Raising a lower bound with batches of operators: 7 electrons in 8 orbitals of the radical cation of silirane with its C1–Si bond stretched to 2.20 Å

C₂H₆Si⁺, the radical cation of silirane (SMILES C1C[SiH2]1, with its heavy atoms numbered from the left), with its C1–Si bond stretched from 2.01 to 2.20 Å. Bond lengths in Å: C1–H4, C1–H5 1.08; C2–H6 1.09. We keep 7 electrons in 8 localized ROHF/cc-pVDZ orbitals of the doublet, and freeze the other 24. Filled in the mean field: 1 = σ(C1–H4), 2 = σ(C1–H5), 3 = σ(C2–H6). Half filled: 4 = p(C1) + p(Si). Empty: 5 = σ*(C1–Si), 6 = σ*(C2–H6), 7 = σ*(C1–H4), 8 = σ*(C1–H5).

Let a_p and b_p remove an up and a down electron from orbital p, and E_pq = a_p†a_q + b_p†b_q. Then H = Σ h_pq E_pq + ½ Σ (pq|rs) (E_pq E_rs − δ_qr E_ps) is defined by these rounded integrals, with h_pq = h_qp and (pq|rs) = (qp|rs) = (rs|pq). Any others are set to zero. That can drop small repulsion integrals, apart from their mean field, which we add to h. With that and the rounding, this H is only a model of the active space. Energies are in millihartree.
h11 = −3209, h22 = −3260, h33 = −2795, h44 = −2364, h55 = −2117, h66 = −1876, h77 = −2279, h88 = −2314, h12 = −138, h13 = 38, h14 = 6, h15 = −30, h16 = 5, h17 = −311, h18 = −48, h23 = −24, h24 = 6, h25 = −30, h26 = 18, h27 = −18, h28 = −294, h34 = 26, h35 = 42, h36 = −152, h37 = 8, h38 = −2, h45 = −438, h46 = 4, h47 = 3, h48 = 3, h56 = −17, h57 = 14, h58 = 14, h67 = 43, h68 = −78, h78 = −11
(11|11) = 712, (11|22) = 412, (11|33) = 221, (11|44) = 330, (11|55) = 342, (11|66) = 221, (11|77) = 644, (11|88) = 413, (22|22) = 712, (22|33) = 247, (22|44) = 330, (22|55) = 342, (22|66) = 239, (22|77) = 413, (22|88) = 644, (33|33) = 693, (33|44) = 271, (33|55) = 234, (33|66) = 635, (33|77) = 222, (33|88) = 240, (44|44) = 355, (44|55) = 350, (44|66) = 263, (44|77) = 316, (44|88) = 316, (55|55) = 383, (55|66) = 229, (55|77) = 331, (55|88) = 331, (66|66) = 640, (66|77) = 221, (66|88) = 234, (77|77) = 643, (77|88) = 412, (88|88) = 643
(12|12) = 15, (14|14) = 21, (15|15) = 19, (17|17) = 151, (18|18) = 21, (24|24) = 21, (25|25) = 19, (27|27) = 21, (28|28) = 151, (34|34) = 12, (36|36) = 149, (45|45) = 73, (47|47) = 11, (48|48) = 11, (57|57) = 14, (58|58) = 14, (78|78) = 20
(11|12) = 16, (11|14) = −21, (11|15) = 18, (11|16) = 23, (11|17) = 12, (11|27) = 29, (11|28) = 97, (11|34) = −14, (11|35) = −13, (11|36) = 32, (11|37) = −16, (11|38) = 10, (11|45) = 105, (11|46) = 11, (11|47) = 10, (11|48) = −12, (11|56) = 10, (11|58) = −15, (22|12) = 16, (22|17) = 97, (22|18) = 29, (22|24) = −21, (22|25) = 18, (22|26) = −18, (22|28) = 12, (22|34) = −12, (22|35) = −13, (22|36) = 22, (22|45) = 105, (22|47) = −12, (22|48) = 10, (22|57) = −15, (33|16) = −14, (33|17) = 33, (33|27) = −15, (33|28) = 25, (33|34) = 42, (33|35) = 11, (33|36) = 11, (33|37) = 25, (33|38) = −19, (33|45) = 25, (33|46) = −17, (33|78) = −14, (44|14) = 14, (44|15) = 12, (44|17) = 52, (44|24) = 14, (44|25) = 12, (44|28) = 52, (44|34) = −15, (44|36) = 34, (44|45) = 23, (55|14) = 13, (55|15) = 14, (55|17) = 68, (55|24) = 13, (55|25) = 14, (55|28) = 68, (55|34) = −18, (55|36) = 29, (55|45) = 27, (55|78) = −11, (66|16) = −14, (66|17) = 32, (66|27) = −14, (66|28) = 25, (66|34) = 41, (66|36) = −10, (66|37) = 22, (66|38) = −16, (66|45) = 25, (66|46) = −17, (66|78) = −14, (77|12) = 10, (77|14) = −22, (77|15) = 11, (77|16) = 20, (77|17) = −13, (77|27) = 22, (77|28) = 98, (77|34) = −13, (77|35) = −13, (77|36) = 31, (77|37) = −16, (77|45) = 102, (77|46) = 10, (77|48) = −11, (77|58) = −13, (88|12) = 10, (88|17) = 98, (88|18) = 22, (88|24) = −22, (88|25) = 11, (88|26) = −15, (88|28) = −13, (88|34) = −11, (88|35) = −13, (88|36) = 23, (88|38) = 10, (88|45) = 102, (88|47) = −11, (88|57) = −13
(12|17) = 10, (12|18) = 14, (12|27) = 14, (12|28) = 10, (12|78) = 13, (14|15) = 17, (14|24) = 10, (14|57) = 12, (15|47) = 11, (15|57) = 14, (17|28) = 40, (17|45) = 36, (17|47) = −15, (18|27) = 12, (18|78) = 17, (24|25) = 17, (24|58) = 12, (25|48) = 11, (25|58) = 14, (27|78) = 17, (28|36) = 11, (28|45) = 36, (28|48) = −15, (34|36) = −10, (36|46) = 21, (47|57) = 11, (48|58) = 11

E₀ is the lowest energy of this finite-basis H for 7 electrons with total spin 1/2. ⟨H⟩ is linear in the moments γ_pq = ⟨E_pq⟩ and Γ(pq|rs) = ⟨E_pq E_rs⟩ − δ_qr γ_ps, the spin-free one- and two-electron reduced density matrices (RDMs). As H is real, we can take the state to be real, with γ_pq = γ_qp and Γ(pq|rs) = Γ(rs|pq) = Γ(qp|sr). Minimizing ⟨H⟩ over all values of the moments that meet a chosen set of necessary conditions is a semidefinite program, and gives a lower bound (the variational 2-RDM method, or bootstrap).

Our operators are the excitations E_pq, the triplet excitations M_pq = √6 b_p†a_q, the singlet pairs S_pq = b_q a_p + b_p a_q, the triplet pairs T_pq = √6 a_q a_p, the hole pairs S† and T†, and c_p = √2 a_p and c†. The square roots only clear fractions. Averaging a state over all directions of its spin leaves γ and Γ unchanged, so we always do so, for trial states too. Then γ and Γ determine the averages of our operators' products.

The N-representability conditions that we impose are:
- Sum rules, two for the number of electrons and one for the total spin: Σ γ_pp = 7, Σ_r Γ(pq|rr) = 6γ_pq and Σ Γ(pq|qp) = −12.
- Box bounds: 0 ≤ γ_pp ≤ 2, 0 ≤ Γ(pp|qq) ≤ 4, and any other γ is within ±1 and Γ within ±2.
- ⟨A†A⟩ ≥ 0 for each single operator A above.
- The square O†O has ⟨O†O⟩ ≥ 0 for every real combination O of the operators in a chosen basis, so that their moment matrix ⟨A†B⟩ is positive semidefinite. It has a block for each type of operator, and the constant 1 counts as type E. Complete blocks give the P (S, T), Q (S†, T†) and G (E, M) conditions.

This H is small enough to diagonalize, so we do that first. To make a trial state, we take the main kets of the exact lowest state, and optimize and round their amplitudes. This trial state, which we don't normalize, gives an upper bound. In its kets, pq creates the singlet pair a_p†b_q† + a_q†b_p†, pp creates a_p†b_p†, and a lone p creates a_p†.
ψ = 200|11 22 33 4⟩ − 17|11 22 66 4⟩ − 17|11 33 88 4⟩ − 17|22 33 77 4⟩ − 5|11 28 33 5⟩ − 5|17 22 33 5⟩ − 4|17 28 33 4⟩ + 3|11 22 66 3⟩ − 2|11 22 44 6⟩ − 2|11 25 33 8⟩ + 2|11 33 44 5⟩ − 2|11 33 55 4⟩ − 2|11 33 77 4⟩ − 2|11 33 88 2⟩ − 2|15 22 33 7⟩ − 2|18 27 33 4⟩ + 2|22 33 44 5⟩ − 2|22 33 55 4⟩ − 2|22 33 77 1⟩ − 2|22 33 88 4⟩ + 2|33 77 88 4⟩ − |11 28 36 4⟩ + |11 66 88 4⟩ − |12 33 77 4⟩ − |12 33 88 4⟩ + |22 66 77 4⟩
Its energy is U ≈ −13521.764, and its correlation energy, counted from its first ket, is 45. The orbitals hold 1.98, 1.98, 1.99, 1.00, 0.00, 0.01, 0.02 and 0.02 electrons. By the gap we mean U minus the lower bound, and by a gain or loss a rise or fall of the lower bound. We also solve with complete blocks beforehand, and use that bound and E₀ to judge our progress and decide when to stop.

We start from 64 operators, and add 57 by a quick search that, after each solve, takes the candidate with the highest estimated gain per operator. That gives this basis:
Complete blocks: S†, T
Block E: E11, E16, E17, E21, E27, E28, E33, E44, E45, E54, E63, E66, E71, E77, E82
Block S: all but S12, S13, S14, S16, S23, S24, S26 and S34
Block T†: T12†, T13†, T14†, T17†, T18†, T27†, T34†, T35†
Block c: c6, c7, c8
Block c†: c1†, c2†, c3†
The bound is then −13593.0.

For a large molecule, one solve for each operator is too slow, so here we add batches of up to 8. A candidate is an operator or small group that would give its block a negative eigenvalue at the minimizer, and its square is that of the lowest eigenvector. In each round we shortlist up to 80 candidates, by cheap estimates that use ψ. Choices are made before rounding, and ties or very near ties are broken arbitrarily. Gains, losses and computed bounds follow from the rounded gaps, so a very small gain or loss shows as zero. Moments, matrix entries, weights and other diagnostics are each rounded from unrounded values, so they can disagree in the last digits, or show as zero when small. Numbers are computed in floating point unless they are called proved. Proved bounds are rounded outwards, and the windows between them come from the printed numbers, as do percentages. By the minimizer we mean the optimal moments, taken near their analytic centre if they aren't unique.

If a square averages to −v at the minimizer, forcing it up to zero should raise the bound by about kv²/2, where k is its stiffness. A new operator often gains more than that, since it allows other squares too. One extra solve gives the stiffness of every square: 1/k = gᵀ(∇²Φ)⁻¹g, where g is the gradient of that average with respect to the independent moments, and Φ = −μ Σ log det is the interior-point solver's barrier, summed over the blocks and scalar inequalities, at the central path's point with μ = gap/200.

Candidates can overlap, if they push the minimizer the same way. With C_ij = g_iᵀ(∇²Φ)⁻¹g_j, the overlap of two is C_ij/√(C_ii C_jj), and a batch's joint estimate is the maximum of w·v − wᵀCw/2 over weights w ≥ 0. We fill batches in several ways: by violation per operator, by estimate per operator, by whatever adds most to the joint estimate per operator, and by estimate within each of the two most promising blocks, if that gives a full batch that is new. To offset the factors √6, we divide the violations in blocks M, T and T† by 3 before comparing them. We then solve again for each batch and keep the best. The gains of single candidates and pairs are shown only for comparison, and the pairs are mostly those with the lowest and highest overlaps.

The dual solution is a certificate: it writes ⟨H⟩ as the bound plus nonnegative terms, such as weighted squares. A term's slack is its value in ψ, so the slacks add up to the gap and show where the bound, or ψ, falls short. In a tight certificate, an operator's square can therefore have a large weight only if the operator nearly annihilates ψ. A certificate's split into squares isn't unique, so squares that we quote in different places can come from different splits.

Round 1. The gap is 71.2.
Slack in each block or other part of the certificate, leaving out any that rounds to zero: single operators 1, E 6, S 6, S† 31, T 24, T† 3.
Terms with most slack, taking at most one from each block: the square of T45 + 0.33 T46 − 0.3 T16 + 0.29 T27 + … with weight 31 has 9; the square of S24† − 0.5 S14† + 0.38 S28† + 0.33 S25† + … with weight 42 has 7.
The candidates in any of the batches:
add | lowest eigenvector of the enlarged matrix | eigenvalue −v | eigenvector's square in ψ | k | kv²/2 | gain
1 | 0.6 E45 − 0.3 E66 − 0.2 E33 + 0.7 + … | −0.037 | 0.0060 | 4500 | 3.1 | 5.9
E12, E34 | 0.7 E34 − 0.7 E12 + 0.2 E21 − 0.1 E45 + … | −0.80 | 0.015 | 1.8 | 0.6 | 1.4
E13 | 0.7 E13 − 0.7 E16 + 0.2 E45 + 0.1 E44 + … | −0.24 | 0.014 | 52 | 1.5 | 2.5
E13, E24 | 0.7 E13 + 0.7 E24 − 0.2 E28 + 0.2 E27 + … | −0.82 | 0.020 | 2.4 | 0.8 | 7.6
E14 | 0.6 E14 − 0.6 E16 − 0.4 E28 − 0.1 E82 + … | −0.20 | 0.015 | 40 | 0.8 | 1.9
E22 | 0.6 E22 + 0.5 E45 − 0.3 E11 − 0.2 E33 + … | −0.29 | 0.10 | 88 | 3.7 | 6.2
E22, E36 | 0.6 E36 − 0.6 E22 + 0.3 E11 + 0.3 E44 + … | −0.67 | 0.076 | 23 | 5.2 | 11.8
E24 | 0.7 E24 − 0.5 E28 + 0.5 E27 + 0.3 E16 + … | −0.26 | 0.021 | 68 | 2.3 | 4.6
E25 | 0.7 E25 + 0.5 E44 − 0.4 E33 + 0.2 E21 + … | −0.30 | 0.027 | 26 | 1.2 | 3.1
E35 | 0.7 E35 + 0.6 E44 − 0.3 E11 − 0.2 E21 + … | −0.29 | 0.009 | 34 | 1.4 | 3.1
E36 | 0.7 E36 − 0.4 E33 + 0.4 E44 + 0.3 E11 + … | −0.24 | 0.037 | 160 | 4.6 | 7.1
E43 | 0.8 E21 − 0.5 E43 + 0.2 E45 + 0.1 E17 + … | −0.42 | 0.26 | 2.7 | 0.2 | 0.9
E46 | 0.7 E46 + 0.5 E11 − 0.4 E33 − 0.2 E21 + … | −0.22 | 0.034 | 74 | 1.8 | 3.4
S12 | 0.9 S78 + 0.2 S12 − 0.1 S88 + 0.09 S18 + … | −0.092 | 0.063 | 440 | 1.9 | 3.8
S14 | 0.7 S77 − 0.6 S57 − 0.4 S14 + 0.2 S18 + … | −0.22 | 0.13 | 94 | 2.3 | 5.2
S24 | 0.7 S88 − 0.6 S58 − 0.4 S24 + 0.2 S28 + … | −0.21 | 0.12 | 100 | 2.2 | 4.9
T15† | 0.7 T15† − 0.6 T13† − 0.3 T14† + 0.3 T34† + … | −0.39 | 0.028 | 11 | 0.8 | 2.0
T16† | 0.7 T16† + 0.5 T13† + 0.5 T14† + 0.09 T18† + … | −0.56 | 0.030 | 20 | 3.1 | 4.5
T23† | 0.7 T23† − 0.7 T14† + 0.2 T35† + 0.04 T34† + … | −1.6 | 0.01 | 0.49 | 0.6 | 0.6
T25† | 0.7 T25† + 0.6 T12† + 0.2 T34† + 0.2 T35† + … | −0.23 | 0.029 | 12 | 0.3 | 0.8
T28† | 0.7 T28† − 0.5 T12† + 0.3 T18† + 0.2 T27† + … | −0.10 | 0.006 | 160 | 0.8 | 2.7
T36† | 0.7 T36† − 0.6 T34† + 0.2 T35† + 0.2 T12† + … | −0.18 | 0.009 | 20 | 0.3 | 0.7
T37† | 0.7 T37† + 0.6 T34† + 0.3 T12† − 0.2 T17† + … | −0.27 | 0.029 | 12 | 0.4 | 2.0
T45† | 0.7 T34† + 0.5 T14† − 0.4 T35† − 0.1 T45† + … | −0.061 | 0.090 | 120 | 0.2 | 1.1
Some pairs of them:
one | other | overlap | gain from both
E13 | T28† | −0.06 | 5.2
E13, E24 | T23† | 0.98 | 7.8
E43 | T23† | 0.99 | 1.2
T16† | T36† | −0.46 | 7.2
The batches:
filled by | candidates | sum of estimates | joint estimate | gain
most violated | T23†; E43; E13, E24; E12, E34; E22, E36 | 7.4 | 6.5 | 19.7
highest estimates | E36; E22; T16†; 1; E24; S14; S24; S12 | 23.2 | 17 | 33.8
best joint estimate | E36; 1; S24; E24; S14; E14; T36†; S12 | 17.5 | 20 | 35.0
block E only | E36; E22; 1; E24; E46; E13; E35; E25 | 19.6 | 13 | 32.3
block T† only | T16†; T28†; T15†; T23†; T37†; T25†; T36†; T45† | 6.5 | 8.7 | 16.5
We keep the constant, E14, E24, E36, S12, S14, S24 and T36†. To see why E36 and E63 go together, note that E36|11 22 66 4⟩ = E63|11 22 33 4⟩. These kets have amplitudes −17 and 200 in ψ, so they cancel in E36 + 0.085 E63. Its square averages to 0.00059 in ψ, against 0.015 for E36 alone. The new certificate has E36 in the square of E36 + 0.11 E63 + 0.06 E44 − 0.22 + …, with weight 176, and its cross terms with E36 supply 22 of the coefficient 68 of Γ(36|44) in ⟨H⟩.

Round 2. The gap is 36.2.
Slack by part: single operators 1.4, E 3.0, S 7.2, S† 14.3, T 8.6, T† 1.7.
Terms with most slack: the square of S34† + 0.63 S33† + 0.23 S11† + 0.22 S22† + … with weight 57 has 5; the square of T45 − 0.12 T34 − 0.08 T24 + 0.08 T18 + … with weight 55 has 4.3; the square of E28 + 0.75 E17 + 0.31 E36 + 0.24 E45 + … with weight 155 has 1.4.
The off-diagonal moments that lower the minimizer's energy most, relative to ψ, are Γ(28|28) = −0.23 (−0.17 in ψ; coefficient 151 in ⟨H⟩, counting every term with this moment), Γ(36|36) = −0.23 (−0.17 in ψ; coefficient 149 in ⟨H⟩) and Γ(17|17) = −0.22 (−0.17 in ψ; coefficient 151 in ⟨H⟩).
The candidates in any of the batches:
add | eigenvector | −v | in ψ | k | kv²/2 | gain
E15 | 0.7 E15 + 0.6 E44 − 0.2 E66 − 0.2 E33 + … | −0.17 | 0.002 | 83 | 1.2 | 2.7
E23 | 0.7 E23 − 0.7 E14 + 0.05 E45 + 0.04 E27 + … | −1.1 | 0.01 | 0.48 | 0.3 | 0.4
E25 | 0.7 E25 + 0.5 E44 + 0.3 E21 − 0.2 E33 + … | −0.25 | 0.008 | 58 | 1.8 | 3.2
E32, E41 | 0.8 E32 − 0.5 E41 + 0.09 E27 − 0.07 E17 + … | −0.75 | 0.30 | 0.59 | 0.2 | 1.1
E34 | 0.7 E34 + 0.7 E21 − 0.09 E28 − 0.07 E27 + … | −1.1 | 0.01 | 0.49 | 0.3 | 0.7
E35 | 0.7 E35 + 0.5 E44 − 0.3 E14 − 0.3 E11 + … | −0.28 | 0.009 | 34 | 1.3 | 3.3
E37 | 0.8 E37 + 0.6 E44 − 0.2 E11 + 0.09 E54 + … | −0.070 | 0.010 | 60 | 0.1 | 0.7
E46 | 0.8 E46 + 0.3 E36 + 0.3 E11 + 0.3 E28 + … | −0.057 | 0.023 | 200 | 0.3 | 2.9
E48 | 0.7 E48 + 0.4 E33 − 0.4 E11 − 0.3 E36 + … | −0.040 | 0.0071 | 250 | 0.2 | 0.6
E55 | 0.6 E55 − 0.5 E17 + 0.3 E33 + 0.3 E14 + … | −0.038 | 0.0060 | 980 | 0.7 | 3.2
E58 | 0.5 E11 + 0.4 E77 − 0.3 E33 − 0.3 E58 + … | −0.0053 | 0.010 | 1400 | <0.1 | 0.1
E64 | 0.9 E36 + 0.3 E28 + 0.2 E64 − 0.2 E17 + … | −0.051 | 0.046 | 370 | 0.5 | 3.4
E86 | 0.7 E86 + 0.7 E28 + 0.08 E82 − 0.05 E24 + … | −0.15 | 0.009 | 58 | 0.7 | 0.7
S26 | 0.7 S26 + 0.6 S88 + 0.2 S55 − 0.2 S56 + … | −0.32 | 0.009 | 21 | 1.1 | 1.0
S34 | 0.9 S66 + 0.3 S34 + 0.1 S45 + 0.1 S33 + … | −0.15 | 0.10 | 110 | 1.2 | 4.0
T24† | 0.7 T24† + 0.7 T13† − 0.04 T35† + … | −2.2 | 0.01 | 0.12 | 0.3 | 0.6
Some pairs of them:
one | other | overlap | gain from both
E23 | E32, E41 | 1.00 | 1.3
E23 | T24† | 1.00 | 0.9
E35 | E58 | −0.20 | 3.5
S26 | S34 | 0.00 | 5.0
The batches:
filled by | candidates | sum of estimates | joint estimate | gain
most violated | E23; E34; T24†; E32, E41; S26; E35; E25 | 5.3 | 4.5 | 9.5
highest estimates | E25; E35; S34; E15; S26; E55; E86; E64 | 8.5 | 7.5 | 16.9
best joint estimate | E25; E15; E35; S34; S26; E58; E37; E48 | 6.9 | 8.2 | 15.8
block E only | E25; E35; E15; E55; E86; E64; E46; E23 | 6.8 | 6.7 | 16.9
We keep E15, E23, E25, E35, E46, E55, E64 and E86.

Round 3. The gap is 19.30.
Terms with most slack: the square of S22† + 0.98 S11† − 0.21 S17† − 0.18 S28† + … with weight 51 has 1.5; the square of S78 − 0.35 S77 + 0.3 S57 + 0.25 S27 + … with weight 52 has 1.1; the square of E28 + 0.91 E17 + 0.25 E45 + 0.48 + … with weight 153 has 1.0.
The candidates in any of the batches:
add | eigenvector | −v | in ψ | k | kv²/2 | gain
E12, E34 | 0.7 E34 − 0.7 E12 − 0.04 E36 + … | −0.80 | 0.012 | 0.15 | 0.05 | 0.36
E13 | 0.7 E13 + 0.7 E24 + … | −0.80 | 0.014 | 0.15 | 0.05 | 0.20
E43 | 0.9 E21 − 0.5 E43 − 0.04 E46 − 0.03 E86 + … | −0.43 | 0.26 | 0.21 | 0.02 | 0.05
E47 | 0.7 E47 − 0.4 E36 + 0.3 E33 + 0.2 E21 + … | −0.024 | 0.014 | 410 | 0.12 | 0.52
E48 | 0.7 E48 + 0.4 E33 − 0.4 E11 − 0.2 E36 + … | −0.046 | 0.010 | 420 | 0.44 | 0.84
E56 | 0.7 E56 + 0.6 E25 − 0.2 E15 − 0.2 E17 + … | −0.11 | 0.008 | 23 | 0.14 | 0.14
E67 | 0.7 E67 − 0.3 E17 − 0.3 E27 + 0.3 E35 + … | −0.019 | 0.015 | 570 | 0.10 | 0.39
E76 | 0.7 E76 − 0.6 E17 + 0.3 E27 − 0.2 E15 + … | −0.10 | 0.008 | 40 | 0.20 | 0.56
E78 | 0.5 E78 + 0.4 E44 + 0.4 E46 − 0.4 E33 + … | −0.015 | 0.0079 | 1400 | 0.16 | 0.51
E81 | 0.9 E27 − 0.1 E44 + 0.1 E25 + 0.08 E81 + … | −0.013 | 0.015 | 1900 | 0.16 | 0.31
E84 | 0.7 E25 − 0.4 E28 − 0.3 E11 + 0.1 E84 + … | −0.011 | 0.014 | 1700 | 0.10 | 0.64
M11, M22 | 0.7 M11 + 0.7 M22 | −0.041 | 0.0044 | 280 | 0.24 | 0.44
M13, M33 | 0.8 M33 − 0.6 M13 | −0.044 | 0.017 | 180 | 0.17 | 0.44
M17, M76 | 0.7 M76 + 0.7 M17 | −0.21 | 0.044 | 5.1 | 0.11 | 0.10
M77, M88 | 0.7 M77 + 0.7 M88 | −0.034 | 0.0041 | 780 | 0.45 | 0.54
S16 | 0.7 S16 − 0.6 S77 − 0.2 S55 − 0.2 S57 + … | −0.20 | 0.009 | 16 | 0.32 | 0.53
S26 | 0.7 S26 + 0.7 S55 + 0.2 S77 − 0.09 S67 + … | −0.23 | 0.009 | 7.3 | 0.19 | 0.29
T23† | 0.7 T23† − 0.7 T14† + 0.03 T18† + … | −1.6 | 0.01 | 0.039 | 0.05 | 0.00
Some pairs of them:
one | other | overlap | gain from both
E12, E34 | E43 | 1.00 | 0.42
E13 | T23† | 1.00 | 0.21
E78 | M77, M88 | −0.19 | 1.15
S16 | T23† | 0.00 | 0.53
The batches:
filled by | candidates | sum of estimates | joint estimate | gain
most violated | E13; T23†; E43; E12, E34; S26; S16; E56 | 0.82 | 0.55 | 1.46
highest estimates | E48; S16; M77, M88; E76; S26; E78; E56 | 1.90 | 1.6 | 3.16
best joint estimate | E48; M77, M88; S16; E78; S26; M13, M33 | 1.73 | 1.8 | 3.36
block E only | E48; E76; E78; E56; E81; E47; E67; E84 | 1.42 | 1.2 | 3.11
block M only | M77, M88; M11, M22; M13, M33; M17, M76 | 0.97 | 0.93 | 2.07
We keep E48, E78, M13, M33, M77, M88, S16 and S26. Since E78 takes an electron from the nearly empty σ*(C1–H5), it nearly annihilates ψ, and its square averages to only 0.017 there. The new certificate has E78 in the square of E33 + 0.85 E66 − 0.36 E78 − 1.95 + …, with weight 40, and its cross terms with E78 supply all of the coefficient −28 of Γ(33|78) in ⟨H⟩.

Round 4. The gap is 15.94.
Slack by part: single operators 0.8, E 2.5, M 0.3, S 5.0, S† 4.4, T 2.1, T† 0.8.
The candidates in any of the batches:
add | eigenvector | −v | in ψ | k | kv²/2 | gain
E12 | 0.7 E12 + 0.7 E36 − 0.3 E46 + 0.09 E16 + … | −0.091 | 0.0077 | 19 | 0.08 | 0.11
E12, E34 | 0.7 E34 − 0.7 E12 − 0.1 E36 + 0.09 E27 + … | −0.62 | 0.013 | 0.14 | 0.03 | 0.36
E13 | 0.7 E13 + 0.7 E24 + … | −0.61 | 0.014 | 0.13 | 0.02 | 0.13
E22 | 0.6 E17 − 0.4 E33 + 0.4 E22 − 0.3 E66 + … | −0.0052 | 0.0060 | 4100 | 0.06 | 0.22
E26 | 0.7 E26 + 0.6 E14 − 0.2 E27 + 0.1 E44 + … | −0.058 | 0.0084 | 26 | 0.04 | 0.28
E31 | 0.7 E31 + 0.7 E28 + 0.2 E27 + 0.07 E24 + … | −0.059 | 0.0084 | 5.6 | 0.01 | 0.07
E32 | 0.7 E32 + 0.7 E48 − 0.2 E17 + 0.1 E46 + … | −0.075 | 0.013 | 7.9 | 0.02 | 0.24
E38 | 0.7 E38 − 0.4 E44 + 0.3 E11 − 0.3 E35 + … | −0.024 | 0.0061 | 370 | 0.11 | 0.43
E43 | 0.9 E21 − 0.4 E43 − 0.1 E27 − 0.08 E17 + … | −0.29 | 0.21 | 0.22 | 0.01 | 0.07
E47 | 0.7 E47 + 0.4 E33 − 0.3 E11 + 0.3 E21 + … | −0.018 | 0.017 | 320 | 0.05 | 0.31
E58 | 0.4 E48 + 0.4 E58 + 0.4 E33 − 0.4 E11 + … | −0.0074 | 0.0084 | 1700 | 0.05 | 0.20
E84 | 0.5 E25 + 0.5 E23 + 0.4 E17 + 0.2 E84 + … | −0.023 | 0.029 | 200 | 0.05 | 0.43
E85 | 0.5 E85 − 0.4 E11 + 0.4 E33 + 0.3 E24 + … | −0.0086 | 0.0029 | 1700 | 0.06 | 0.28
M11 | 0.7 M11 − 0.6 M88 − 0.3 M33 + 0.2 M77 + … | −0.021 | 0.0048 | 680 | 0.15 | 0.36
M22 | 0.7 M22 − 0.6 M33 − 0.3 M77 + 0.3 M88 + … | −0.021 | 0.0032 | 570 | 0.13 | 0.45
M23 | 0.8 M33 + 0.5 M23 + 0.1 M88 + 0.04 M77 + … | −0.029 | 0.016 | 190 | 0.08 | 0.22
M24 | 0.7 M24 + 0.7 M13 | −0.59 | 0.038 | 0.13 | 0.02 | 0.00
M47 | 0.9 M33 + 0.5 M47 − 0.1 M88 − 0.08 M13 + … | −0.018 | 0.0070 | 280 | 0.05 | 0.18
M55 | 0.6 M55 + 0.6 M77 + 0.5 M88 − 0.1 M33 + … | −0.043 | 0.0028 | 540 | 0.50 | 1.36
M66 | 0.6 M66 − 0.6 M77 + 0.3 M33 − 0.3 M88 + … | −0.012 | 0.0025 | 970 | 0.07 | 0.21
M75 | 0.7 M75 − 0.6 M77 + 0.3 M33 − 0.2 M88 + … | −0.016 | 0.0046 | 490 | 0.06 | 0.16
M86 | 0.7 M88 + 0.5 M77 − 0.3 M86 − 0.3 M33 + … | −0.0069 | 0.0084 | 2200 | 0.05 | 0.13
S34 | 0.7 S66 + 0.4 S46 − 0.3 S35 + 0.1 S34 + … | −0.010 | 0.0088 | 1400 | 0.07 | 0.27
T23† | 0.7 T23† − 0.7 T14† + … | −1.2 | 0.01 | 0.033 | 0.02 | 0.00
T26† | 0.7 T36† + 0.4 T26† − 0.3 T18† − 0.3 T13† + … | −0.017 | 0.016 | 540 | 0.08 | 0.25
Some pairs of them:
one | other | overlap | gain from both
E12 | E47 | 0.07 | 0.41
E13 | T23† | 1.00 | 0.13
M22 | M23 | −0.29 | 0.67
M24 | T23† | 1.00 | 0.01
The batches:
filled by | candidates | sum of estimates | joint estimate | gain
most violated | E13; T23†; E12, E34; E43; M24; E32; E31 | 0.13 | 0.06 | 0.91
highest estimates | M55; M11; M22; E38; M23; T26†; E12; S34 | 1.20 | 1.2 | 3.69
best joint estimate | M55; E85; M11; M23; M22; E12; E38; S34 | 1.18 | 1.3 | 3.98
block M only | M55; M11; M22; M23; M75; M66; M86; M47 | 1.09 | 1.0 | 3.27
block E only | E38; E12; E85; E22; E47; E84; E58; E26 | 0.50 | 0.37 | 1.86
We keep E12, E38, E85, M11, M22, M23, M55 and S34. Since E12 puts an electron into the nearly full σ(C1–H4), it nearly annihilates ψ, and its square averages to only 0.018 there. The new certificate has E12 in the square of E11 + 0.99 E55 − 0.75 E12 − 4.73 + …, with weight 51.

Round 5. The gap is 11.96.
Terms with most slack: the square of S11† + 0.98 S22† − 0.13 S17† + 0.12 S45† + … with weight 61 has 0.9; the square of S58 − 0.66 S88 − 0.66 S57 + 0.29 S28 + … with weight 44 has 0.7.
The candidates in any of the batches:
add | eigenvector | −v | in ψ | k | kv²/2 | gain
E13 | 0.7 E13 + 0.7 E24 + … | −1.1 | 0.01 | 0.10 | 0.06 | 0.16
E22 | 0.5 E33 + 0.4 E66 − 0.4 E22 − 0.3 E55 + … | −0.0074 | 0.0068 | 3400 | 0.09 | 0.21
E31 | 0.7 E31 − 0.5 E27 − 0.3 E38 + 0.3 E28 + … | −0.042 | 0.0086 | 18 | 0.02 | 0.07
E34 | 0.7 E34 − 0.7 E12 + 0.03 E17 + … | −1.2 | 0.01 | 0.10 | 0.07 | 0.15
E37 | 0.6 E37 − 0.4 E12 − 0.3 E35 + 0.3 E21 + … | −0.018 | 0.0046 | 290 | 0.05 | 0.38
E43 | 0.8 E21 − 0.6 E43 − 0.06 E28 − 0.03 E27 + … | −0.76 | 0.32 | 0.12 | 0.03 | 0.04
E47 | 0.7 E47 + 0.5 E33 − 0.3 E11 + 0.2 E12 + … | −0.025 | 0.016 | 390 | 0.12 | 0.44
E58 | 0.6 E58 + 0.5 E78 + 0.5 E48 − 0.2 E85 + … | −0.014 | 0.012 | 1500 | 0.15 | 0.36
E75 | 0.6 E75 + 0.5 E14 + 0.3 E33 − 0.3 E36 + … | −0.0065 | 0.0036 | 2100 | 0.04 | 0.38
E87 | 0.6 E87 + 0.6 E85 + 0.3 E35 + 0.2 E21 + … | −0.013 | 0.0053 | 1300 | 0.11 | 0.29
E88 | 0.4 E88 − 0.4 E55 + 0.4 E33 + 0.3 E66 + … | −0.0067 | 0.0067 | 3400 | 0.08 | 0.21
M24 | 0.7 M24 + 0.7 M13 + … | −1.1 | 0.04 | 0.10 | 0.06 | 0.00
M31 | 0.6 M31 + 0.5 M33 − 0.5 M11 − 0.2 M22 + … | −0.014 | 0.018 | 460 | 0.05 | 0.17
M31, M42 | 0.9 M31 + 0.3 M42 + 0.03 M33 − 0.03 M11 + … | −0.39 | 0.36 | 0.26 | 0.02 | 0.17
M45 | 0.6 M22 − 0.5 M45 + 0.5 M88 + 0.4 M11 + … | −0.012 | 0.0022 | 1200 | 0.09 | 0.24
M47 | 0.8 M33 + 0.5 M47 − 0.1 M22 + 0.08 M23 + … | −0.027 | 0.0082 | 250 | 0.09 | 0.26
M57 | 0.6 M88 − 0.5 M33 − 0.4 M57 + 0.4 M77 + … | −0.0079 | 0.0090 | 1400 | 0.04 | 0.23
M66 | 0.7 M66 − 0.4 M22 + 0.3 M33 − 0.2 M88 + … | −0.0087 | 0.0024 | 1100 | 0.04 | 0.19
M75 | 0.6 M75 − 0.5 M88 − 0.4 M77 + 0.4 M33 + … | −0.015 | 0.0031 | 790 | 0.09 | 0.31
M76 | 0.7 M77 − 0.4 M33 + 0.4 M76 + 0.2 M88 + … | −0.0064 | 0.0092 | 1700 | 0.03 | 0.11
T23† | 0.7 T23† − 0.7 T14† + … | −2.3 | 0.01 | 0.025 | 0.07 | 0.00
Some pairs of them:
one | other | overlap | gain from both
E13 | M47 | 0.01 | 0.42
E13 | T23† | 1.00 | 0.16
E22 | M31 | −0.06 | 0.41
E34 | E43 | 1.00 | 0.18
The batches:
filled by | candidates | sum of estimates | joint estimate | gain
most violated | E34; E13; E43; T23†; M24; M31, M42; E31 | 0.33 | 0.08 | 0.52
highest estimates | E58; E47; E87; E22; M75; M47; M45; E88 | 0.82 | 0.40 | 1.36
best joint estimate | E58; E47; E34; M31; E22; M45; M75; E75 | 0.70 | 0.52 | 1.76
block M only | M75; M47; M45; M24; M31; M57; M66; M76 | 0.49 | 0.40 | 1.16
block E only | E58; E47; E87; E22; E88; E34; E13; E37 | 0.73 | 0.37 | 1.69
We keep E22, E34, E47, E58, E75, M31, M45 and M75.

Round 6. The gap is 10.20.
The candidates in any of the batches:
add | eigenvector | −v | in ψ | k | kv²/2 | gain
E26 | 0.7 E26 − 0.3 E27 − 0.3 E28 + 0.3 E14 + … | −0.012 | 0.0036 | 570 | 0.04 | 0.10
E31 | 0.7 E31 − 0.7 E27 − 0.2 E28 − 0.08 E48 + … | −0.052 | 0.0091 | 16 | 0.02 | 0.05
E32 | 0.7 E17 + 0.7 E32 + 0.06 E71 − 0.04 E12 + … | −0.050 | 0.0071 | 23 | 0.03 | 0.04
E37 | 0.7 E37 − 0.4 E34 + 0.3 E44 − 0.3 E11 + … | −0.020 | 0.0060 | 410 | 0.08 | 0.44
E61 | 0.8 E28 + 0.5 E45 + 0.2 E35 − 0.04 E61 + … | −0.0032 | 0.0050 | 4900 | 0.03 | 0.11
E68 | 0.6 E34 + 0.5 E68 − 0.3 E78 − 0.3 E12 + … | −0.0054 | 0.0085 | 2000 | 0.03 | 0.09
E74 | 0.6 E28 + 0.4 E15 − 0.4 E14 + 0.08 E74 + … | −0.0050 | 0.0082 | 2000 | 0.03 | 0.14
E76 | 0.6 E76 + 0.4 E25 + 0.3 E24 − 0.2 E66 + … | −0.010 | 0.010 | 1100 | 0.06 | 0.17
E84 | 0.5 E15 + 0.4 E36 + 0.4 E25 + 0.1 E84 + … | −0.011 | 0.015 | 470 | 0.03 | 0.19
M12 | 0.6 M33 + 0.6 M22 + 0.5 M12 + 0.3 M88 + … | −0.013 | 0.012 | 360 | 0.03 | 0.25
M17, M71, M82 | 0.8 M17 + 0.3 M45 + 0.3 M13 − 0.2 M23 + … | −0.031 | 0.017 | 540 | 0.26 | 0.63
M21 | 0.7 M33 + 0.5 M21 + 0.5 M11 + 0.2 M22 + … | −0.011 | 0.012 | 280 | 0.02 | 0.12
M27 | 0.8 M31 − 0.6 M27 − 0.07 M45 + 0.04 M55 + … | −0.031 | 0.028 | 22 | 0.01 | 0.02
M66 | 0.7 M66 + 0.4 M77 − 0.3 M22 + 0.3 M11 + … | −0.011 | 0.0021 | 670 | 0.04 | 0.21
M67 | 0.6 M22 − 0.5 M77 − 0.4 M33 + 0.3 M67 + … | −0.0041 | 0.0084 | 2000 | 0.02 | 0.07
M76 | 0.6 M77 + 0.4 M76 + 0.4 M88 + 0.3 M22 + … | −0.0063 | 0.010 | 1400 | 0.03 | 0.07
T28† | 0.7 T28† + 0.5 T18† + 0.4 T27† + 0.3 T17† + … | −0.0086 | 0.012 | 1900 | 0.07 | 0.18
T37† | 0.7 T37† − 0.7 T12† + 0.1 T34† − 0.1 T36† + … | −0.088 | 0.024 | 5.7 | 0.02 | 0.18
Some pairs of them:
one | other | overlap | gain from both
E32 | M27 | 0.99 | 0.04
E32 | T37† | 1.00 | 0.21
E37 | M21 | −0.17 | 0.54
E74 | E84 | 0.18 | 0.35
The batches:
filled by | candidates | sum of estimates | joint estimate | gain
most violated | E31; E32; T37†; E37; E26; E84; M27; E76 | 0.29 | 0.20 | 0.91
highest estimates | M17, M71, M82; E37; T28†; E76; E26; M66 | 0.55 | 0.47 | 1.40
best joint estimate | M17, M71, M82; E76; M66; T28†; E68; E74 | 0.49 | 0.49 | 1.46
block M only | M17, M71, M82; M66; M12; M76; M21; M67 | 0.40 | 0.35 | 1.24
block E only | E37; E76; E26; E84; E68; E32; E61; E74 | 0.33 | 0.24 | 1.18
We keep E68, E74, E76, M17, M66, M71, M82 and T28†.

Round 7. The gap is 8.74.
The candidates in any of the batches:
add | eigenvector | −v | in ψ | k | kv²/2 | gain
E13 | 0.7 E13 + 0.5 E28 + 0.3 E17 − 0.2 E46 + … | −0.020 | 0.016 | 190 | 0.04 | 0.15
E18 | 0.6 E18 + 0.4 E34 − 0.4 E44 + 0.2 E35 + … | −0.010 | 0.0038 | 19 | <0.01 | 0.05
E26 | 0.7 E26 + 0.5 E17 − 0.2 E28 + 0.2 E14 + … | −0.0095 | 0.0036 | 370 | 0.02 | 0.06
E31 | 0.7 E28 + 0.7 E31 + 0.08 E27 + 0.06 E82 + … | −0.14 | 0.007 | 6.2 | 0.06 | 0.08
E32 | 0.6 E17 − 0.6 E32 + 0.3 E14 + 0.2 E16 + … | −0.015 | 0.0072 | 27 | <0.01 | 0.02
E37 | 0.7 E37 − 0.5 E34 + 0.3 E44 − 0.2 E11 + … | −0.013 | 0.0045 | 400 | 0.03 | 0.21
E51 | 0.7 E15 + 0.4 E47 + 0.3 E14 + 0.04 E51 + … | −0.0028 | 0.0079 | 4800 | 0.02 | 0.05
E57 | 0.5 E75 − 0.4 E28 − 0.4 E47 − 0.3 E57 + … | −0.0023 | 0.0047 | 3800 | 0.01 | 0.09
E67 | 0.5 E67 − 0.5 E34 + 0.4 E28 + 0.3 E44 + … | −0.0051 | 0.0072 | 1600 | 0.02 | 0.07
E84 | 0.5 E17 + 0.5 E36 + 0.4 E25 + 0.09 E84 + … | −0.0070 | 0.0084 | 2000 | 0.05 | 0.20
E87 | 0.5 E87 + 0.5 E21 − 0.4 E12 − 0.3 E78 + … | −0.0036 | 0.0042 | 4000 | 0.03 | 0.16
M12 | 0.6 M33 + 0.5 M22 + 0.4 M12 + 0.3 M88 + … | −0.0064 | 0.010 | 440 | 0.01 | 0.08
M16 | 0.8 M17 + 0.4 M16 + 0.3 M45 − 0.2 M11 + … | −0.0047 | 0.0068 | 1500 | 0.02 | 0.05
M28 | 0.7 M28 + 0.6 M31 + 0.2 M17 − 0.08 M82 + … | −0.14 | 0.023 | 6.8 | 0.07 | 0.86
M46 | 0.7 M17 + 0.4 M46 − 0.3 M11 + 0.2 M22 + … | −0.0066 | 0.0087 | 910 | 0.02 | 0.05
M54 | M17 + 0.2 M45 + 0.1 M77 − 0.05 M54 + … | −0.0065 | 0.011 | 7900 | 0.17 | 0.29
M68 | 0.6 M22 − 0.6 M66 + 0.3 M88 + 0.2 M68 + … | −0.0021 | 0.0050 | 5200 | 0.01 | 0.05
M85 | 0.7 M85 − 0.6 M11 − 0.2 M88 + 0.2 M31 + … | −0.0074 | 0.0072 | 540 | 0.01 | 0.04
M86 | 0.5 M88 − 0.4 M11 − 0.4 M66 − 0.3 M86 + … | −0.0032 | 0.0088 | 2200 | 0.01 | 0.03
T38† | 0.7 T12† + 0.7 T38† + 0.05 T34† + 0.04 T36† + … | −0.26 | 0.022 | 1.6 | 0.05 | 0.04
Some pairs of them:
one | other | overlap | gain from both
E13 | E37 | 0.08 | 0.26
E31 | T38† | 1.00 | 0.08
E57 | M54 | −0.11 | 0.40
M28 | T38† | 0.99 | 0.87
The batches:
filled by | candidates | sum of estimates | joint estimate | gain
most violated | E31; T38†; M28; E13; E32; E37; E18; E26 | 0.27 | 0.11 | 1.31
highest estimates | M54; M28; E31; T38†; E84; E13; E37; E87 | 0.50 | 0.34 | 2.33
best joint estimate | M54; M28; E84; E37; E67; E57; E87; E51 | 0.40 | 0.39 | 2.45
block M only | M54; M28; M46; M16; M85; M68; M86; M12 | 0.32 | 0.27 | 1.58
block E only | E31; E84; E13; E37; E87; E67; E51; E26 | 0.27 | 0.21 | 0.89
We keep E37, E51, E57, E67, E84, E87, M28 and M54.

Round 8. The gap is 6.29.
Terms with most slack: the square of S22† + 0.91 S11† + 0.13 S17† + 0.12 S45† + … with weight 54 has 0.7; the square of E11 + 0.95 E77 + 0.54 E66 − 3.47 + … with weight 164 has 0.6; the square of M17 + 0.9 M28 + 0.38 M77 + 0.27 M45 + … with weight 32 has 0.31.
The candidates in any of the batches:
add | eigenvector | −v | in ψ | k | kv²/2 | gain
E13 | 0.6 E17 + 0.5 E13 + 0.3 E28 − 0.2 E25 + … | −0.0054 | 0.0073 | 940 | 0.01 | 0.06
E18 | 0.7 E18 + 0.5 E34 − 0.2 E44 + 0.2 E48 + … | −0.016 | 0.0041 | 11 | <0.01 | 0.14
E26 | 0.8 E26 + 0.3 E44 + 0.3 E17 − 0.2 E24 + … | −0.017 | 0.0054 | 180 | 0.03 | 0.09
E31 | 0.7 E27 − 0.7 E31 + 0.2 E48 − 0.08 E68 + … | −0.042 | 0.0077 | 12 | 0.01 | 0.04
E32 | 0.7 E17 + 0.7 E32 − 0.08 E48 + 0.07 E47 + … | −0.040 | 0.0071 | 14 | 0.01 | 0.02
E56 | 0.4 E56 + 0.4 E11 − 0.3 E17 + 0.3 E77 + … | −0.0023 | 0.0059 | 3900 | 0.01 | 0.06
E61 | 0.7 E27 + 0.4 E28 + 0.3 E37 − 0.06 E61 + … | −0.0077 | 0.0091 | 310 | 0.01 | 0.05
E62 | 0.8 E17 − 0.4 E38 − 0.2 E37 + 0.06 E62 + … | −0.0069 | 0.0075 | 330 | 0.01 | 0.04
E65 | 0.6 E65 − 0.3 E12 + 0.3 E11 + 0.3 E34 + … | −0.0052 | 0.0048 | 1500 | 0.02 | 0.06
M12 | 0.7 M22 − 0.4 M66 + 0.4 M33 + 0.3 M12 + … | −0.0053 | 0.0063 | 870 | 0.01 | 0.11
M14 | 0.5 M66 − 0.5 M88 + 0.4 M28 + 0.4 M14 + … | −0.0050 | 0.0053 | 800 | 0.01 | 0.03
M21 | 0.7 M11 + 0.3 M33 + 0.3 M77 + 0.3 M21 + … | −0.0045 | 0.0058 | 1400 | 0.01 | 0.10
M26 | 0.6 M26 − 0.6 M17 − 0.3 M11 − 0.2 M28 + … | −0.012 | 0.0029 | 300 | 0.02 | 0.03
M27 | 0.7 M27 − 0.6 M31 + 0.2 M45 − 0.1 M33 + … | −0.031 | 0.019 | 14 | 0.01 | 0.04
M32 | 0.8 M17 + 0.6 M32 + 0.2 M22 − 0.1 M33 + … | −0.029 | 0.016 | 16 | 0.01 | 0.05
M46 | 0.7 M22 + 0.4 M46 + 0.4 M17 + 0.3 M88 + … | −0.0075 | 0.0069 | 360 | 0.01 | 0.03
M68 | 0.7 M66 − 0.4 M22 − 0.4 M88 − 0.2 M68 + … | −0.0022 | 0.0034 | 7400 | 0.02 | 0.07
M78 | 0.8 M33 + 0.5 M66 − 0.2 M78 − 0.1 M77 + … | −0.0019 | 0.0031 | 6200 | 0.01 | 0.04
M84 | 0.9 M28 + 0.3 M17 − 0.2 M77 + 0.017 M84 + … | −0.00075 | 0.0036 | 29000 | 0.01 | 0.03
M87 | 0.8 M33 + 0.4 M66 − 0.2 M87 − 0.2 M88 + … | −0.0023 | 0.0035 | 5300 | 0.01 | 0.05
T37† | 0.7 T12† − 0.7 T37† + 0.08 T17† − 0.04 T27† + … | −0.075 | 0.020 | 3.2 | 0.01 | 0.02
Some pairs of them:
one | other | overlap | gain from both
E32 | M27 | 0.99 | 0.05
E32 | T37† | 1.00 | 0.03
E56 | E61 | 0.02 | 0.10
E65 | M21 | −0.09 | 0.16
The batches:
filled by | candidates | sum of estimates | joint estimate | gain
most violated | E31; E32; T37†; E26; E18; M27; M32; E61 | 0.09 | 0.04 | 0.40
highest estimates | E26; M26; E65; M68; E13; M21; M87; M12 | 0.13 | 0.10 | 0.44
best joint estimate | E26; E65; M68; M21; E13; M87; M84; E32 | 0.12 | 0.11 | 0.40
block M only | M26; M68; M21; M87; M12; M78; M46; M14 | 0.10 | 0.08 | 0.34
block E only | E26; E65; E13; E31; E32; E56; E61; E62 | 0.11 | 0.06 | 0.35
We keep E13, E26, E65, M12, M21, M26, M68 and M87.

With 64 operators added, the bound is −13527.61 and the gap is 5.85. We stop here to keep the program small.

To judge what completing one block would gain, we can add up kv²/2 over the negative eigenvectors that it would have at the last minimizer:
block | lowest eigenvalue | Σ kv²/2 | gain
E | −0.024 | 0.04 | 0.58
M | −0.028 | 0.13 | 0.87
S | −0.0033 | 0.01 | 0.04
T† | −0.015 | <0.01 | 0.03
Completing every block, which gives all of P, Q and G, would leave a gap of 4.60. Adding the T1 and T2 conditions as well, ⟨O†O + OO†⟩ ≥ 0 for every cubic O, would leave 0.970.

The sum-of-squares certificate for the conditions that we chose, rounded to rational numbers and verified in exact arithmetic, proves E₀ ≥ −13527.62. These are some of its main squares:
weight | operator | slack
406 | E36 + 0.09 E63 + 0.09 E46 − 0.05 E38 + … | 0.1
355 | E17 + 0.16 E28 − 0.14 E66 + 0.64 + … | 0.3
336 | E28 + 0.16 E77 + 0.15 E11 − 0.34 + … | 0.3
320 | E33 + 0.96 E66 + 0.45 E44 − 2.83 + … | 0.2
183 | E11 + 0.95 E77 + 0.34 E55 − 2.33 + … | 0.4
128 | S33† + 0.13 S34† + 0.09 S66† + 0.06 S37† + … | 0.1
The sum E11 + E77 counts the electrons in σ(C1–H4) and σ*(C1–H4) together, and that number fluctuates much less than its parts: its variance is 0.0018 in ψ, against 0.031 for E77 alone.

With the trial state, we have proved −13527.62 ≤ E₀ ≤ −13521.76, a window of 5.86, or 13% of ψ's correlation energy. Our earlier diagonalization gave E₀ ≈ −13522.45, so the lower bound is off by 5.17 and the upper by 0.69.